Error bounds on the dipole moment μ_z of triplet H₂CMg

H₂CMg is planar (yz), with C–Mg in that order along the twofold axis z. It has C–H = 1.10 Å, C–Mg = 2.09 Å and ∠HCMg = 125°. Ĥ is the Coulomb Hamiltonian of 8 electrons (12 more are frozen) in 8 orbitals: 5a₁² 2b₂² 6a₁² 7a₁¹ 2b₁¹ of Hartree–Fock (ROHF) in cc-pVDZ, and the lowest 3 of the 5 virtual combinations closest to the ANO-RCC-MB space. Its rounded integrals define a finite-basis problem, not the continuum one. Energies are in mEh, with totals counted from E(ROHF) = −238.566 Eh. The spin-averaged Fock levels are 5a₁ −825 (57% on C), 2b₂ −512 (54% on C), 6a₁ −400 (68% on C), 7a₁ −106 (95% on Mg), 2b₁ −85 (91% on C), 3b₂ 85 (99% on Mg), 3b₁ 123 (91% on Mg) and 8a₁ 273 (71% on Mg). Percentages are uncertified weights of orbitals on sets of like atoms and, below, of vectors in excitations i → a of the ROHF determinant (only the largest are listed).

ψ is the lowest of 592 ³B₁ states (in C₂v), and A is the dipole moment μ_z, Σqz over all charges q, about the centre of nuclear charge (in D). Operators are projected on these states. Enclose ⟨A⟩ in ψ from the means E, a and standard deviations σ, Δ of Ĥ, A in trial states φ: Ritz vectors in the Hartree–Fock determinant's Krylov spaces. A sharp floor under the second level may be used. Bounds are rounded outwards. Widths are taken from the printed bounds; other table entries, intermediate steps and diagnostics use unrounded values.

As an exception, ratios quoted in the text come from the printed numbers. Bounds on sin θ are rounded up, and the worst-case cos θ down.

The one-electron matrix of A has the rounded eigenvalues −9.88, −4.55, −4.41, −0.49, 3.86, 5.7, 7.28, 8.54, and the frozen electrons add −31.75. Filling the unrounded ones from either end with 5 up spins and 3 down spins gives A₋ = −66.1 ≤ A ≤ A₊ = 14.7. Shell by shell, ROHF gives −31.746 (frozen electrons) + 2×6.902 (5a₁) + 2×7.204 (2b₂) + 2×3.765 (6a₁) − 8.196 (7a₁) + 5.268 (2b₁) ≈ 1.07. The determinant's Δ² = 3.73² (7a₁ → 8a₁) + 2×1.70² (6a₁ → 8a₁) + 2.31² (6a₁ → 7a₁) + 2.05² (2b₁ → 3b₁) + 2×0.921² (2b₂ → 3b₂) + … ≈ 5.56², and its σ² = 109² is 18% 6a₁² → 8a₁², 12% 5a₁ 6a₁ → 8a₁² and 11% 6a₁ 2b₁ → 3b₁ 8a₁. The second ³B₁ level (56% 6a₁ → 7a₁), rounded down, is β = 131. A verified Cholesky factorization of Ĥ − β plus a rank-one term proves that only ψ lies below it (this step needs the whole matrix, and is not timed below).

Write ψ = φ cos θ + χ sin θ, with χ ⊥ φ. Any admixture of levels above β adds to the spread of φ's energy, so (Temple, Eckart) tan θ ≤ σ/(β − E), which for Krylov 2 is 51.08/(131 + 12.1): at worst, sin θ = 0.337 and cos θ = 0.9415. If B ⪰ 0 has mean b in φ, Cauchy–Schwarz gives ⟨B⟩ ≥ ⟨ψ|B|φ⟩²/b ≥ (b cos θ − Δ sin θ)²/b for a positive bracket (Weinhold). Here a = 0.98 and Δ = 5.286. For B = A + 66.1 the bracket is 67.08×0.9415 − 5.286×0.337 = 61.37, so ⟨A⟩ ≥ −66.1 + 61.37²/67.08 ≈ −10. For B = 14.7 − A the bracket is 13.72×0.9415 − 5.286×0.337 = 11.14, so ⟨A⟩ ≤ 14.7 − 11.14²/13.72 ≈ 5.7.

The same steps for each trial state, with the milliseconds taken to find it, give:
φ | dimension | ms | E | σ | a | Δ | sin θ ≤ | lower | upper
ROHF | 1 | <0.1 | 0.0 | 109 | 1.07 | 5.56 | 0.641 | −31.8 | 11.3
Krylov 2 | 2 | 0.5 | −12.1 | 51.1 | 0.98 | 5.29 | 0.337 | −9.9 | 5.7
Krylov 4 | 4 | 0.9 | −15.4 | 27.9 | 0.78 | 5.15 | 0.188 | −3.5 | 3.1
Krylov 6 | 6 | 1 | −16.2 | 19.7 | 0.65 | 5.23 | 0.133 | −1.9 | 2.3
Krylov 8 | 8 | 2 | −16.5 | 10.7 | 0.59 | 5.33 | 0.0722 | −0.6 | 1.5
Krylov 12 | 12 | 2 | −16.6 | 2.74 | 0.58 | 5.40 | 0.0186 | 0.35 | 0.79
Krylov 16 | 16 | 3 | −16.6 | 0.851 | 0.58 | 5.40 | 0.00577 | 0.51 | 0.64
Krylov 24 | 24 | 5 | −16.6 | 0.0600 | 0.5769 | 5.39 | 0.000407 | 0.5724 | 0.5813

The ROHF value, 1.07026, is first excluded by Krylov 12, and Krylov 24 proves that correlation in this space lowers ⟨A⟩ by 0.4889 to 0.4979 D. ⟨A⟩ is positive, as Krylov 12 is the first to prove. The width at Krylov 24 is 1.8% of 0.493, the distance from ROHF's 1.070 to the uncertified true 0.577.

Diagonalization (uncertified) gives E₀ = −16.60 and ⟨A⟩ = 0.57712, and locates the slack. For some of the trial states, the table compares the bound on sin θ that an exact E₀ would allow with the true value, and then shows what the error χ is made of and how much it changes ⟨A⟩:
φ | E − E₀ | Eckart's √((E − E₀)/(β − E₀)) | true sin θ | χ | unsigned cosine of χ and (A − a)φ | linear term, sin 2θ ⟨χ, Aφ⟩ | ⟨A⟩ − a
Krylov 2 | 4.5 | 0.18 | 0.13 | 60% singles | 0.27 | −0.37 | −0.41
Krylov 4 | 1.2 | 0.090 | 0.074 | 81% singles | 0.24 | −0.18 | −0.21
Krylov 6 | 0.41 | 0.053 | 0.041 | 91% singles | 0.15 | −0.065 | −0.077
Krylov 8 | 0.13 | 0.030 | 0.021 | 92% singles | 0.058 | −0.013 | −0.016
Krylov 12 | 0.0078 | 0.0073 | 0.0052 | 78% singles | 0.0032 | 0.00018 | 5.0×10⁻⁵

At Krylov 4, the bound on sin θ is 2.5 times the truth: it allows for an error only 148 above E₀, while the root-mean-square excitation is 378.

With Krylov 24's sin θ ≤ 0.000407, other observables are bounded too:
observable | range | ROHF | a | Δ | lower | upper
occupation of 3b₂, the number of electrons in that orbital | [0, 2] | 0 | 0.00849 | 0.127 | 0.00838 | 0.00860
quadrupole moment Θ_xx, ½Σq(3x² − r²) over all charges q, about the centre of nuclear charge (in ea₀²) | [−32.7, 16.9] | 1.2225 | 0.7396 | 5.01 | 0.7354 | 0.7437

Varying C–Mg, with new orbitals, Krylov 24 gives:
C–Mg | β − E | σ | sin θ ≤ | range | a | Δ | lower | upper
1.80 Å | 178 | 0.0333 | 0.000187 | [−60, 13.2] | −0.1873 | 4.99 | −0.1892 | −0.1853
2.09 Å | 148 | 0.0600 | 0.000407 | [−66.1, 14.7] | 0.5769 | 5.39 | 0.5724 | 0.5813
2.40 Å | 112 | 0.168 | 0.00151 | [−72.7, 16.4] | 1.272 | 5.91 | 1.254 | 1.291
2.80 Å | 76 | 0.756 | 0.00995 | [−81.4, 18.6] | 1.37 | 6.57 | 1.23 | 1.51

So ⟨A⟩ rises at each step up to 2.40 Å, and it has opposite signs at 1.80 Å and 2.09 Å.